Stability against breakup of charges (−1, −2, +1, −1, +2) of masses (2, 2, 1.5, 1.5, 1) in a plane

Five point charges move in a continuous plane, with H = Σ pᵢ²/2mᵢ + Σᵢ<ⱼ qᵢqⱼ/rᵢⱼ and ħ = 1. Particles 1 to 5 have charges −1, −2, +1, −1, +2 and masses 2, 2, 1.5, 1.5, 1. E is the bottom of the spectrum, at zero total momentum. Labels such as 13 name groups of particles. Is there a bound state, and by how much?

All bounds are rounded outwards (lower ones down, upper ones up). Percentages come from the printed numbers and, except the first trial function's, are rounded down.

By the HVZ theorem the continuum starts at the lowest breakup into two fragments. A trial energy proves binding only against lower bounds on those. A fragment with no attraction counts as 0, and a pair with attraction −g/r and ν = 1/mᵢ + 1/mⱼ has −2g²/ν. Triples are bounded below by a verified local energy (Barta) or by their pairs, and quadruples by a splitting into triples. Upper bounds come from Gaussians or from their own breakups. Rounded outwards:
13: g = 1, ν = 7/6, energy [−1.7143, −1.7142]
15: g = 2, ν = 1.5, energy [−5.3334, −5.3333]
23: g = 2, ν = 7/6, energy [−6.8572, −6.8571]
25: g = 4, ν = 1.5, energy [−21.3334, −21.3333]
34: g = 1, ν = 4/3, energy −1.5
45: g = 2, ν = 5/3, energy −4.8
123: [−6.8692, −6.8571], not shown to be below its pair 23
125: [−21.4244, −21.3379], at least 0.021% below its pair 25
134: [−1.8387, −1.8237], at least 6.3% below its pair 13
135: [−5.3410, −5.3333], not shown to be below its pair 15
145: [−7.8448, −7.8010], at least 46% below its pair 15
234: [−6.8693, −6.8571], not shown to be below its pair 23
235: [−21.4506, −21.3480], at least 0.068% below its pair 25
245: [−21.4260, −21.3335], at least 4.6×10⁻⁴% below its pair 25
345: [−4.8072, −4.8000], not shown to be below its pair 45
1234: [−6.8700, −6.8571]
1235: [−24.5865, −23.2798]
1245: [−21.4939, −21.3379]
1345: [−8.7530, −7.9371]
2345: [−24.1024, −23.0070]

The breakups are:
fragments | their charges | energy
1235 + 4 | 0, −1 | [−24.5865, −23.2798]
134 + 25 | −1, 0 | [−23.1721, −23.1570]
245 + 13 | −1, 0 | [−23.1403, −23.0477]
2345 + 1 | 0, −1 | [−24.1024, −23.0070]
125 + 34 | −1, 0 | [−22.9244, −22.8379]
235 + 14 | +1, −2 | [−21.4506, −21.3480]
1245 + 3 | −2, +1 | [−21.4939, −21.3379]
145 + 23 | 0, −1 | [−14.7020, −14.6581]
234 + 15 | −2, +1 | [−12.2027, −12.1904]
123 + 45 | −2, +1 | [−11.6692, −11.6571]
1345 + 2 | +1, −2 | [−8.7530, −7.9371]
1234 + 5 | −3, +2 | [−6.8700, −6.8571]
135 + 24 | +2, −3 | [−5.3410, −5.3333]
345 + 12 | +2, −3 | [−4.8072, −4.8000]
124 + 35 | −4, +3 | 0
The threshold is in [−24.5865, −23.2798].

A first trial function is exp(−Σ aᵢⱼrᵢⱼ²), with a₁₃ = 1.1, a₁₅ = 0.019, a₂₃ = 0.031, a₂₅ = 11, a₃₄ = 0.0060, a₄₅ = 0.015 and the rest zero. Its kinetic energy is Σaν ≈ (1.1 × 7/6 + 0.019 × 1.5 + 0.031 × 7/6 + 11 × 1.5 + 0.0060 × 4/3 + 0.015 × 5/3) ≈ 17.88. Each ⟨1/r⟩ is √(2π/Ω), where Ω is the pair's resistance in a network of conductances aᵢⱼ: Ω₁₂ = 18.82, Ω₁₃ = 0.8990, Ω₁₄ = 57.54, Ω₁₅ = 18.83, Ω₂₃ = 18.55, Ω₂₄ = 49.20, Ω₂₅ = 0.09080, Ω₃₄ = 57.09, Ω₃₅ = 18.56, Ω₄₅ = 49.13. The potential energy is 2 × 0.5778 − 2.644 + 0.3304 − 2 × 0.5776 − 2 × 0.5820 + 2 × 0.3574 − 4 × 8.319 − 0.3317 + 2 × 0.5818 − 2 × 0.3576 ≈ −35.92. The total, about −18.04, is 27% short of −24.5865.

Sums of such Gaussians, with every aᵢⱼ locally optimized as a random search adds terms, under a growing cap on their widths, give in ball arithmetic the upper bounds U. Margins are relative, and rounded down.
Gaussians | U | margin below −24.5865 | below −23.2798 (no proof) | seconds
1 | −18.08 | −26.5% | −22.4% | 0.1
4 | −22.60 | −8.08% | −2.93% | 0.6
12 | −23.01 | −6.42% | −1.16% | 1.6
35 | −23.2212 | −5.56% | −0.252% | 3.1
100 | −23.2807 | −5.32% | 0.00386% | 6.1
300 | −23.4878 | −4.47% | 0.893% | 26

The best U is 0.21 below the fragments' own upper bound, but two upper bounds prove nothing. Binding stays unproved until 1235 + 4 and 2345 + 1 can be shown to lie above −23.4878. A separate splitting of H into triples gives E ≥ −26.625, so the binding energy is at most 3.35.

In the last trial state (⟨1/r⟩ is rounded so as to raise the energy, and ⟨r⟩ is uncertified):
pairs | qᵢqⱼ | ⟨1/r⟩ | ⟨r⟩ | ⟨r⟩ of the pair alone
12 | +2 | 1.8936 | 0.911 | –
13 | −1 | 2.8731 | 0.722 | 0.583
14 | +1 | 1.1428 | 1.34 | –
15 | −2 | 2.2171 | 0.906 | 0.375
23 | −2 | 2.7385 | 0.802 | 0.292
24 | +2 | 1.4697 | 1.20 | –
25 | −4 | 10.266 | 0.199 | 0.188
34 | −1 | 2.0301 | 1.07 | 0.667
35 | +2 | 2.1777 | 0.826 | –
45 | −2 | 1.6590 | 1.20 | 0.417